Uncertainty principles compared for a quartic potential in three dimensions

(a) A particle in three dimensions has H = −∇² + V with V = 2r⁴ (ħ²/2m = 1). E₀ is its lowest energy with angular momentum ℓ = 1. Find which inequalities for the kinetic energy T bound E₀, and how well.
(b) As in (a), with ℓ = 2.
(c) As in (a), with ℓ = 3.

Bounds are rounded outwards (lower ones down, upper ones up). Gaps and percentages come from the rounded numbers as printed.

(a) Writing ψ = rYf(r), with Y a spherical harmonic, makes f a radial function in 5 dimensions, with ∇²f = f″ + 4f′/r and weight r⁴.

The radial field r^q has divergence (q + 4)r^(q − 1), so Cauchy–Schwarz gives 4T⟨r^(2q)⟩ ≥ (q + 4)²⟨r^(q − 1)⟩². The power means ⟨r^k⟩^(1/k) grow with k.

Hardy, q = −1. T ≥ (9/4)⟨1/r²⟩, so H ≥ U = 2r⁴ + 9/(4r²), and
  r²(U − 4) = 2r⁶ − 4r² + 9/4 = 2r²(r² − 1)² + 4(r² − 3/4)² ≥ 0
gives E₀ ≥ 4.

Coulomb, q = 0. With s = 1/⟨1/r⟩, T ≥ 4/s², while ⟨r⁴⟩ ≥ s⁴. So ⟨H⟩ ≥ F = 2s⁴ + 4/s², and
  s²(F − 6) = 2s⁶ − 6s² + 4 = (s² − 1)²(2s² + 4) ≥ 0
gives E₀ ≥ 6.

Heisenberg, q = 1. With s = √⟨r²⟩, T ≥ 25/(4s²), while ⟨r⁴⟩ ≥ s⁴. So ⟨H⟩ ≥ F = 2s⁴ + 25/(4s²), and
  s²(F − 8) = 2s⁶ − 8s² + 25/4 = 2s²(s² − 1)² + 4(s² − 5/4)² ≥ 0
gives E₀ ≥ 8.

Upper bound. The mean energy of any trial state is at least E₀. The state f = e^(−ar²/2) has ⟨rⁿ⁺²⟩/⟨rⁿ⟩ = (n + 5)/(2a), and kinetic energy 5a/2. So ⟨H⟩ = 5a/2 + 35/(2a²), which has a minimum near a = 2.41, and a = 5/2 gives E₀ ≤ 25/4 + 14/5 = 181/20 = 9.05.

A more flexible state does better. Take f = (1 + 9r²/8)φ with φ = e^(−27r²/16), so that f′/φ = −243r³/64 − 9r/8. Averaging over the normalized φ², ⟨rⁿ⁺²⟩/⟨rⁿ⟩ = 4(n + 5)/27, so ⟨r²⟩ = 20/27, ⟨r⁴⟩ = 560/729, ⟨r⁶⟩ = 2240/2187 and ⟨r⁸⟩ = 98560/59049. Then
  norm = ⟨81r⁴/64 + 9r²/4 + 1⟩ = 35/36 + 5/3 + 1 = 131/36
  kinetic = ⟨59049r⁶/4096 + 2187r⁴/256 + 81r²/64⟩ = 945/64 + 105/16 + 15/16 = 1425/64
  potential = ⟨81r⁸/32 + 9r⁶/2 + 2r⁴⟩ = 3080/729 + 1120/243 + 1120/729 = 280/27
and E₀ ≤ (1425/64 + 280/27)/(131/36) = 56395/6288 < 8.969.

So 8.000 ≤ E₀ ≤ 8.969, a gap of 11% of the height above the bottom of the well. Numerically (uncertified) E₀ ≈ 8.9561. On the same scale the lower bounds 4.000, 6.000 and 8.000 miss it by 55%, 33% and 11%, and the upper bounds 9.050 and 8.969 by 1.0% and 0.14%.

(b) Writing ψ = r²Yf(r), with Y a spherical harmonic, makes f a radial function in 7 dimensions, with ∇²f = f″ + 6f′/r and weight r⁶.

The radial field r^q has divergence (q + 6)r^(q − 1), so Cauchy–Schwarz gives 4T⟨r^(2q)⟩ ≥ (q + 6)²⟨r^(q − 1)⟩².

Hardy, q = −1. T ≥ (25/4)⟨1/r²⟩, so H ≥ U = 2r⁴ + 25/(4r²), and
  r²(U − 8) = 2r⁶ − 8r² + 25/4 = 2r²(r² − 1)² + 4(r² − 5/4)² ≥ 0
gives E₀ ≥ 8.

Coulomb, q = 0. With s = 1/⟨1/r⟩, T ≥ 9/s², while ⟨r⁴⟩ ≥ s⁴. So ⟨H⟩ ≥ F = 2s⁴ + 9/s², and
  s²(F − 41/4) = 2s⁶ − 41s²/4 + 9 = 2s²(s² − 5/4)² + 5(s² − 107/80)² + 71/1280 ≥ 0
gives E₀ ≥ 41/4 = 10.25.

Heisenberg, q = 1. With s = √⟨r²⟩, T ≥ 49/(4s²), while ⟨r⁴⟩ ≥ s⁴. So ⟨H⟩ ≥ F = 2s⁴ + 49/(4s²), and
  s²(F − 63/5) = 2s⁶ − 63s²/5 + 49/4 = 2s²(s² − 3/2)² + 6(s² − 57/40)² + 53/800 ≥ 0
gives E₀ ≥ 63/5 = 12.6.

Upper bound. The state f = e^(−ar²/2) has ⟨rⁿ⁺²⟩/⟨rⁿ⟩ = (n + 7)/(2a), and kinetic energy 7a/2. So ⟨H⟩ = 7a/2 + 63/(2a²), which has a minimum near a = 2.62, and a = 5/2 gives E₀ ≤ 35/4 + 126/25 = 1379/100 = 13.79.

A more flexible state does better. Take f = (1 + 4r²/3)φ with φ = e^(−7r²/4), so that f′/φ = −14r³/3 − 5r/6. Averaging over the normalized φ², ⟨rⁿ⁺²⟩/⟨rⁿ⟩ = (n + 7)/7, so ⟨r²⟩ = 1, ⟨r⁴⟩ = 9/7, ⟨r⁶⟩ = 99/49 and ⟨r⁸⟩ = 1287/343. Then
  norm = ⟨16r⁴/9 + 8r²/3 + 1⟩ = 16/7 + 8/3 + 1 = 125/21
  kinetic = ⟨196r⁶/9 + 70r⁴/9 + 25r²/36⟩ = 44 + 10 + 25/36 = 1969/36
  potential = ⟨32r⁸/9 + 16r⁶/3 + 2r⁴⟩ = 4576/343 + 528/49 + 18/7 = 9154/343
and E₀ ≤ (1969/36 + 9154/343)/(125/21) < 13.673.

So 12.600 ≤ E₀ ≤ 13.673, a gap of 7.9% of the height above the bottom of the well. Numerically (uncertified) E₀ ≈ 13.6606. On the same scale the lower bounds 8.000, 10.250 and 12.600 miss it by 41%, 25% and 7.8%, and the upper bounds 13.790 and 13.673 by 0.95% and 0.091%.

(c) Writing ψ = r³Yf(r), with Y a spherical harmonic, makes f a radial function in 9 dimensions, with ∇²f = f″ + 8f′/r and weight r⁸.

The radial field r^q has divergence (q + 8)r^(q − 1), so Cauchy–Schwarz gives 4T⟨r^(2q)⟩ ≥ (q + 8)²⟨r^(q − 1)⟩².

Hardy, q = −1. T ≥ (49/4)⟨1/r²⟩, so H ≥ U = 2r⁴ + 49/(4r²), and
  r²(U − 63/5) = 2r⁶ − 63r²/5 + 49/4 = 2r²(r² − 3/2)² + 6(r² − 57/40)² + 53/800 ≥ 0
gives E₀ ≥ 63/5 = 12.6.

Coulomb, q = 0. With s = 1/⟨1/r⟩, T ≥ 16/s², while ⟨r⁴⟩ ≥ s⁴. So ⟨H⟩ ≥ F = 2s⁴ + 16/s², and
  s²(F − 15) = 2s⁶ − 15s² + 16 = 2s²(s² − 3/2)² + 6(s² − 13/8)² + 5/32 ≥ 0
gives E₀ ≥ 15.

Heisenberg, q = 1. With s = √⟨r²⟩, T ≥ 81/(4s²), while ⟨r⁴⟩ ≥ s⁴. So ⟨H⟩ ≥ F = 2s⁴ + 81/(4s²), and
  s²(F − 141/8) = 2s⁶ − 141s²/8 + 81/4 = 2s²(s² − 7/4)² + 7(s² − 95/56)² + 47/448 ≥ 0
gives E₀ ≥ 141/8 = 17.625.

Upper bound. Take f = φ = r e^(−5r²/3), so that f′/φ = 1/r − 10r/3. Averaging over the normalized φ², ⟨rⁿ⁺²⟩/⟨rⁿ⟩ = 3(n + 11)/20, so ⟨1/r²⟩ = 20/27, ⟨r²⟩ = 33/20 and ⟨r⁴⟩ = 1287/400. Then
  kinetic = ⟨100r²/9 − 20/3 + 1/r²⟩ = 55/3 − 20/3 + 20/27 = 335/27
  potential = ⟨2r⁴⟩ = 1287/200
and E₀ ≤ 335/27 + 1287/200 = 101749/5400 < 18.843.

So 17.625 ≤ E₀ ≤ 18.843, a gap of 6.5% of the height above the bottom of the well. Numerically (uncertified) E₀ ≈ 18.8023. On the same scale the lower bounds 12.600, 15.000 and 17.625 miss it by 33%, 20% and 6.3%, and the upper by 0.22%.